Resonant atoms and molecules on the chain at filling 1

Each site of the infinite chain holds any number of atoms a and molecules b, with n = n_a + 2n_b. A site has 2 neighbours.
H = −Σ_⟨ij⟩ K_ij + Σ u_i, with K_ij = a_i†a_j + ½b_i†b_j + h.c. and u = 10n(n − 1) − 5(b†a² + h.c.).
Bound e, the lowest energy per site at mean density ⟨n⟩ = 1.

Bounds and percentage ranges are rounded outwards (lower ends down, upper ends up). Gaps and other percentages come from the printed numbers.

Anderson's bound writes H as a sum of overlapping cluster Hamiltonians h, each at least its lowest level. A chemical potential handles the density: replacing u by v = u − 1.2n shifts e by −1.2. Each h conserves N = Σ n, so small N can be diagonalized (levels at or near the minimum are rounded down, to certified floors). For the tail of large N, h is bounded by a sum of one-site floors, since ±K_ij ≤ n_i + n_j, and b†a² + h.c. ≤ 4n_b + ¼n_a(n_a − 1) gives u ≥ −(75/4)n + (35/4)n².
A bond has h = −K₁₂ + ½(v₁ + v₂). On |b, 0⟩, |a, a⟩, |a², 0⟩ (symmetrized) it is [8.3, 0, −(5/2)√2; 0, −1.2, −2; −(5/2)√2, −2, 8.8]. For N = 0…4 the lowest levels are 0, −1.6, −1.63584, 3.3823, 10.1502. For whole n the floor is 4.375n² − 10.975n ≥ 10n − 24.45 on each end, so h ≥ 10N − 48.9, which is at least 1.1 from N = 5 on. So e ≥ 1.2 − 1.63584 ≥ −0.4359.

For the star of bonds around a site, let h be 0.82u − 5.53n at the centre, plus the mean of 0.18u − 0.75n − K over its 2 neighbours. For N = 0…6 the lowest levels are 0, −5.6252, −6.1833, −6.55849, −5.8902, −5.0041, −2.6314, and none is below 0.1337 from there to N = 10. For whole n the floor is 7.175n² − 21.905n ≥ 5n − 25.11 on the centre and 0.7875n² − 2.5625n ≥ 5n − 18.125 on each of 2 tips, so h ≥ 5N − 61.36, which is at least −6.36 from N = 11 on. The stars add up to H with u replaced by u − 6.28n, so e ≥ 6.28 − 6.55849 ≥ −0.2785.

Trial states bound e from above. The best Gutzwiller product of one-site states that was found has n = 1. On-site energy 0 and hopping 0 give e ≤ 0.0000. Products of clusters of 2 sites, holding 1/2 of the bonds, give −0.1130. A pair gas starts from n = 1 everywhere, each site in its lowest state, with energy 0. Exciting a bond to the normalized first-order correction to its two sites costs Δ = 140/9, with matrix element τ = 1.886. Let ψ be the square root of a distribution that excites disjoint bonds with weight y² each, y = 0.12. As ψ ≥ 0 and no off-diagonal element of H is positive, other hops can be dropped, and a bond that is excited with probability w adds at most w(Δ − 2τ/y). The monomer–dimer recursion gives w ≥ 0.01380. With 1 bond per site that adds at most −0.2191, so e ≤ −0.2191. Matrix-product states of bond dimension 2, 4, 8 and 12 give −0.1170, −0.2281, −0.2281 and −0.2281.

In the table, a cluster's bonds first have equal weights within a class, each with its share of its ends. Then each u, n and bond gets its own weight. The chemical potential is optimized for every entry. Sectors up to the listed N are certified one by one, on symmetric states, which hold the lowest level by Perron–Frobenius. An asterisk means that the tail's floor is reached, so a higher N could do better. Gaps from the reweighted bounds to −0.2281 are relative to T = 0.454, the size of the hopping energy in the matrix-product state.
clusters | sites | N ≤ | states in the largest sector | e ≥ (equal) | e ≥ (reweighted) | gap | seconds
bonds | 2 | 18 | 195 | −0.4359 | −0.4359 | 46% | 0.1
stars | 3 | 10 | 332 | −0.3063 | −0.2785 | 11% | 0.3
4 consecutive sites | 4 | 21 | 61776 | −0.2792 | −0.2453 | 3.8% | 41
5 consecutive sites | 5 | 19 | 249184 | −0.2664 | −0.2390* | 2.4% | 200

For the 5 consecutive sites, leaving the weights of n, of u or of the bonds unoptimized gives −0.2524, −0.2615 or −0.2536. With all weights free, also making equivalent sites agree on every P(n) up to n = 4 gives −0.2348. Thus −0.2348 ≤ e ≤ −0.2281, and the Gutzwiller bound is too high by 50% to 52% of T.

With the hopping scaled by s, using reweighted stars:
s | e ≥ | Gutzwiller e ≤
1/4 | −0.0164 | 0.0000
1/2 | −0.0667 | 0.0000
3/4 | −0.1537 | 0.0000
5/4 | −0.4410 | 0.0000
3/2 | −0.6399 | −0.0100
2 | −1.1354 | −0.2669
As e is concave in s, the true hopping energy at s = 1 is at least (−0.6399 + 0.2281)/0.5 = −0.8236 and at most (−0.2281 + 0.0667)/0.5 = −0.3228.